Lowest level of a polyomino of 19 squares with free, attractive and hard walls

· · A B C D ·
· · E F G H ·
· I J K L M N
· O P Q · · ·
R S · · · · ·

In the union of these 19 unit squares, a particle has the energy ∫|∇ψ|² + ∮αψ², so that ∂ψ/∂n + αψ = 0 on the boundary. Here α = ∞ (hard, ψ = 0) along the left of R and the left of AE; α = −2 along the bottom of RS, the top of R and the right of N; and α = 0 (free, or Neumann) on every other wall. Bound the lowest eigenvalue λ, in the continuum, and decide its sign. How does λ respond to a change of one wall?

Bounds are rounded outwards (lower ones down, upper ones up). Gaps come from the printed numbers.

Along a straight run of squares, the energy per unit probability is at least the lowest level of an interval with the same length and end coefficients.

direction | runs | length | α at the ends | level ≥
along x | ABCD, EFGH | 4 | 0, ∞ | 0.1542
along x | IJKLMN | 6 | −2, 0 | −4.0001
along x | OPQ | 3 | 0, 0 | 0
along x | RS | 2 | 0, ∞ | 0.6168
along y | AEJP, BFKQ | 4 | 0, 0 | 0
along y | CGL, DHM | 3 | 0, 0 | 0
along y | IOS | 3 | −2, 0 | −4.0001
along y | N | 1 | 0, 0 | 0
along y | R | 1 | −2, −2 | −5.7570

No square's two runs are cheaper than I's, so slicing gives λ ≥ −8.0002.

From above, try a piecewise bilinear ψ with these corner values:

 ·  ·  0  0  0  0  0  ·
 ·  ·  0  0  0  0  0  ·
 ·  0  0  0  0  0  1 16
 ·  0  0  0  0  0  2 16
 0  0  0  0  0  ·  ·  ·
 0  0  0  ·  ·  ·  ·  ·

Summed over A to S, ∫|∇ψ|² = (0 + 0 + 0 + 0 + 0 + 0 + 0 + 4 + 0 + 0 + 0 + 0 + 16 + 1264 + 0 + 0 + 0 + 0 + 0)/6 = 214 and ∫ψ² = (0 + 0 + 0 + 0 + 0 + 0 + 0 + 4 + 0 + 0 + 0 + 0 + 28 + 3388 + 0 + 0 + 0 + 0 + 0)/36 = 95. The integral of ψ² is 256 where α = −2. So λ ≤ −298/95 ≤ −3.136.

Hersch's method gives each shared edge its own number p, and adds p∫ψ² over that edge to the energy on one side and −p∫ψ² on the other, which changes nothing in total. Each square then separates into intervals with these Robin coefficients at their ends (α at walls), and λ is at least the lowest square's level. The table gives each interval's two coefficients and its ground state, with rounded constants and coordinates measured within the square, and adds up the exact levels, each rounded down.

square | x ends: ground state | y ends: ground state | level ≥
A | (∞, −1.89): sinh(1.79x) | (−0.61, 0): cosh(0.870(1−y)) | −3.1929 − 0.7567 = −3.9496
B | (1.89, −1.75): sinh(1.75x + 1.6) | (−0.71, 0): cosh(0.956(1−y)) | −3.0478 − 0.9143 = −3.9621
C | (1.75, −0.54): sin(0.434x + 0.24) | (−1.97, 0): cosh(2.04(1−y)) | 0.1881 − 4.1536 = −3.9655
D | (0.54, 0): cos(0.675(1−x)) | (−2.04, 0): cosh(2.10(1−y)) | 0.4554 − 4.4179 = −3.9625
E | (∞, −2.18): sinh(2.12x) | (0.01, 0.61): cos(0.718y − 0.014) | −4.4852 + 0.5156 = −3.9696
F | (2.18, −1.92): sinh(1.91x + 1.4) | (−0.6, 0.71): sinh(0.552(1−y) + 1.0) | −3.6657 − 0.3051 = −3.9708
G | (1.92, −2.07): cosh(2.07x + 1.6) | (−0.49, 1.97): sin(0.585(1−y) + 0.29) | −4.2953 + 0.3420 = −3.9533
H | (2.07, 0): cos(1.09(1−x)) | (−2.26, 2.04): cosh(2.26(1−y) + 1.5) | 1.1819 − 5.1191 = −3.9372
I | (0, −1.95): cosh(2.02x) | (0.11, 0): cos(0.326(1−y)) | −4.0800 + 0.1060 = −3.9740
J | (1.95, −2.05): cosh(2.05x + 1.8) | (0.26, −0.01): cos(0.478y − 0.50) | −4.2096 + 0.2280 = −3.9816
K | (2.05, −2.43): cosh(2.43x + 1.2) | (2.21, 0.6): sin(1.41y + 0.57) | −5.9205 + 1.9795 = −3.9410
L | (2.43, −2.1): sinh(2.10x + 1.3) | (0, 0.49): cos(0.648y) | −4.3903 + 0.4194 = −3.9709
M | (2.1, −2.28): cosh(2.28x + 1.6) | (0, 2.26): cos(1.11y) | −5.2075 + 1.2390 = −3.9685
N | (2.28, −2): sinh(2.00x + 1.4) | (0, 0): 1 | −3.9804
O | (0, −1.89): cosh(1.97x) | (0.02, −0.11): cosh(0.308y + 0.065) | −3.8638 − 0.0951 = −3.9589
P | (1.89, −1.92): cosh(1.92x + 2.4) | (0, −0.26): cosh(0.533y) | −3.6890 − 0.2842 = −3.9732
Q | (1.92, 0): cos(1.06(1−x)) | (0, −2.21): cosh(2.26y) | 1.1332 − 5.1021 = −3.9689
R | (∞, −0.32): sin(1.34x) | (−2, −2): cosh(2.40y − 1.2) | 1.7839 − 5.7570 = −3.9731
S | (0.32, 0): cos(0.537(1−x)) | (−2, −0.02): cosh(2.07(1−y) − 0.0097) | 0.2886 − 4.2704 = −3.9818

Hence λ ≥ −3.9818, set by S. Subdividing tightens this. Each row below uses the optimal p on its grid for the lower bound, and Rayleigh–Ritz with piecewise biquadratic functions for the upper one. The best trial state's kinetic energy is 4.11. Graded parts grow as 1:3:5:… from both ends.

parts per side | numbers p | functions | lower | upper | gap/kinetic energy | time
1 | 26 | 93 | −3.9802 | −3.9043 | 1.8% | 9 ms
2 equal | 128 | 339 | −3.9763 | −3.9647 | 0.28% | 20 ms
4 graded | 560 | 1287 | −3.9730 | −3.9702 | 0.068% | 0.2 s
8 graded | 2336 | 5007 | −3.97198 | −3.97143 | 0.013% | 0.2 s
16 graded | 9536 | 19743 | −3.97168 | −3.97154 | 0.0034% | 1.3 s

The attraction pulls λ below zero, which the bilinear trial state is the first to prove.

With a single wall changed, the same two methods give these enclosures of λ, for seven of the 14 walls.

wall | α | lower | upper
left of AE | ∞ → 0 | −3.972 | −3.971
left of R | ∞ → 0 | −4.907 | −4.903
bottom of RS | −2 → 0 | −3.972 | −3.971
top of R | −2 → 0 | −3.972 | −3.971
right of N | −2 → 0 | −3.572 | −3.569
top of I | 0 → ∞ | −3.972 | −3.971
top of N | 0 → ∞ | −3.572 | −3.569